Bottom of the lowest band, from local energies, in a hexagonal lattice with plane group p31m

A particle in the infinite continuum has H = −∇² + V, where

V = 0.2 C₁ + 0.1 C₂
C₁ = cos x + cos y + cos(x − y)
C₂ = sin(2x − y) − sin(x − 2y) − sin(x + y)

The coordinates are the phases bᵢ·r of the cell's reciprocal basis, so ∇² = ∂x² + ∂x∂y + ∂y², with energies in units of ħ²b₁²/2m. Reciprocal vectors G = (h, j) have integer entries, and |G|² = h² + hj + j². Bound the least energy E₀, which is measured from V's mean.

Bounds are rounded outwards (lower ones down, upper ones up). Percentages come from the printed numbers.

Term by term V ≥ −(0.2×3 + 0.1×3) = −0.9, and subdividing the cell proves V ≥ v = −0.337. To improve on E₀ ≥ −0.337, write H = (∇ + ∇S)†·(∇ + ∇S) + ε, with S real and periodic. Here ε = V + ∇²S − |∇S|² is the local energy of exp(−S). The first term is nonnegative and annihilates exp(−S), so min ε ≤ E₀ ≤ max ε (Barta).

Build S from C₁ and C₂. Each symmetrized wave C below has −∇²C = tC, so its coefficient in ∇Cᵢ·∇Cⱼ is that in CᵢCⱼ times (tᵢ + tⱼ − t)/2.

wave | t | size at most
C₁ | 1 | 3
C₂ | 3 | 3
C₃ = cos(2x − y) + cos(x − 2y) + cos(x + y) | 3 | 3
C₄ = cos 2x + cos 2y + cos(2x − 2y) | 4 | 3
C₅ = sin(3x − 2y) + sin(3x − y) − sin(2x − 3y) − sin(2x + y) − sin(x − 3y) − sin(x + 2y) | 7 | 6
C₆ = cos 3x + cos 3y + cos(3x − 3y) | 9 | 3
C₇ = cos(4x − 2y) + cos(2x − 4y) + cos(2x + 2y) | 12 | 3

C₁² = 3/2 + C₁ + C₃ + (1/2) C₄, so |∇C₁|² = 3/2 + (1/2) C₁ − (1/2) C₃ − (1/2) C₄
C₁C₂ = (1/2) C₅, so ∇C₁·∇C₂ = −(3/4) C₅
C₂² = 3/2 − C₃ + C₆ − (1/2) C₇, so |∇C₂|² = 9/2 − (3/2) C₃ − (3/2) C₆ + (3/2) C₇

For S = s₁C₁ + s₂C₂, ε has mean −1.5 s₁² − 4.5 s₂², and its terms include C₁ times 0.2 − s₁ − 0.5 s₁² and C₂ times 0.1 − 3 s₂.

The coefficients 0.2 and 1/30 would make ∇²S cancel V. Tuned for a term-by-term estimate, S = 0.18 C₁ + 0.033 C₂ gives
ε = −0.0535005 + 0.0038 C₁ + 0.001 C₂ + 0.0178335 C₃ + 0.0162 C₄ + 0.00891 C₅ + 0.0016335 C₆ − 0.0016335 C₇.
The waves add up to at most 0.17977 in size, so E₀ ≥ −0.2333.

Tuned for the true minimum, S = 0.15 C₁ + 0.031 C₂ gives
ε = −0.0380745 + 0.03875 C₁ + 0.007 C₂ + 0.0126915 C₃ + 0.01125 C₄ + 0.006975 C₅ + 0.0014415 C₆ − 0.0014415 C₇.
At (π, π/2), ε ≈ −0.0754, and subdivision proves −0.0773 ≤ ε ≤ 0.151 everywhere.

Since min ε is concave in S, it can be maximized numerically, and then proved by subdivision. The listed waves join S in order of their terms' sizes in the last ε above. The shortfall is measured from the upper end of −0.05333 ≤ E₀ ≤ −0.05332, which Ritz's method and a Schur complement give in 499 fully symmetric functions (the ground state is positive, so it has that symmetry).

waves in S | rounded coefficients of C₁, C₂ | E₀ ≥ | relative shortfall | time
C₁ and C₂ | 0.15, 0.031 | −0.0763 | 43% | 26 ms
+ C₃, C₅ | 0.16, 0.032 | −0.0743 | 39% | 27 ms
+ C₄, C₆, C₇ | 0.17, 0.033 | −0.0564 | 5.8% | 53 ms
+ 7 more from the previous row's ε | 0.17, 0.033 | −0.0555 | 4.1% | 0.1 s
+ 14 more from the previous row's ε | 0.18, 0.033 | −0.0548 | 2.8% | 1.2 s

Add one wave to C₁ and C₂ and optimize again. C₄ with a rounded coefficient of 0.00091 gives E₀ ≥ −0.0741 (removing 9.6% of the shortfall) and C₅ with 0.00012 gives −0.0755 (3.5%). C₃, C₆ and C₇ each remove little or nothing.

Second-order perturbation theory gives −0.2²×(3/2)/1 − 0.1²×(3/2)/3 ≈ −0.06500, which is provably too low, by about 22% of |E₀|.